Gap of an XYZ ferromagnet at its factorizing field on the honeycomb lattice

Spins ½ sit on the honeycomb lattice (each site has 3 neighbours). H sums a term h over the bonds: P + (3/2)Q, where P projects on |↑↑⟩ − 3|↓↓⟩ and Q on the singlet. Bound the least nonzero level Δ in the limit of large tori.

All bounds are rounded outwards (lower ones down, upper ones up). The percentage width comes from the printed bounds.

In Pauli matrices, h = 5/8 − (21/40)XX′ − (9/40)YY′ − (1/8)ZZ′ − (1/5)(Z + Z′). The two uniform products of |↑⟩ ± (√3/3)|↓⟩ have zero energy, and overlap by 1/2 per site.

Upper bounds. Call one ground state's spin 0 and the orthogonal spin 1. Then h gives 01 the energy 21/20 and 11 the energy 2/5, with amplitude −9/20 for 01 ↔ 10 and −√3/5 for 01 ↔ 11. Waves of a few flips become orthogonal to both ground states on large tori. One flip spread evenly over all sites costs 3 × 3/5 = 9/5. The normalized uniform waves of one flip and two on bonds have the matrix [[9/5,−3√2/5], [−3√2/5,23/5]], whose lowest level gives Δ ≤ 1.57. Bloch waves of all configurations within 1, 2, 3 moves of one flip (5, 17, 66 per cell, 0.03 s) give 1.57, 1.51, 1.49, and 85.3% of the best one's weight is on single flips. Allowing up to 5 moves gains nothing in the first 3 digits.

Lower bounds come from H² ≥ γH. In H², products of disjoint bonds are ≥ 0, and adjacent ones obey {h,h′} ≥ −c(h + h′), with c set by the worse parity sector of three spins:
on ↓↑↑, ↑↓↑, ↑↑↓, ↓↓↓: h + h′ = [[17,−15,0,−6], [−15,30,−15,0], [0,−15,17,−6], [−6,0,−6,36]]/20, {h,h′} = [[60,−255,261,−198], [−255,450,−255,180], [261,−255,60,−198], [−198,180,−198,648]]/400, c = 201/340
Also h ≤ h² ≤ (3/2)h. So each bond is left with γ = 1 − 4 × 201/340 ≈ −1.4, which proves nothing.

Knabe's argument squares the star of bonds at each site, which counts each adjacent pair once and each h² twice. The star of 3 has gap ≥ 0.616 (a root of 50x³ − 350x² + 693x − 306). Then each bond is left with γ = 0.616 + 0.616 − 3/2 ≈ −0.27, which proves nothing.
The hexagons of bonds have gap ≥ 0.7. Square each instead, correct the count of h², and pay c for the adjacent pairs left over. Then each bond is left with γ = 2 × 0.7 − 3/2 ≈ −0.10, which proves nothing.

A semidefinite program instead splits H² − γH, sharing out its nearby products and each P and Q among clusters so that every cluster's operator is ≥ 0:
clusters added | shapes so far | unknown weights | Δ ≥ | seconds
three connected sites | 1 | 2 | fails (≈ −0.92) | 0.01
a site with its neighbours and all their mutual bonds | 2 | 5 | 0.126 | 0.02
loops of 6 sites | 3 | 10 | 0.460 | 0.06
all connected sets of 4 | 5 | 22 | 0.460 | 0.08
all connected sets of 5 | 9 | 66 | 0.528 | 0.1
Without the products of disjoint bonds, the last row would give 0.142.

So 0.528 ≤ Δ ≤ 1.49, a width of 65% of the upper bound.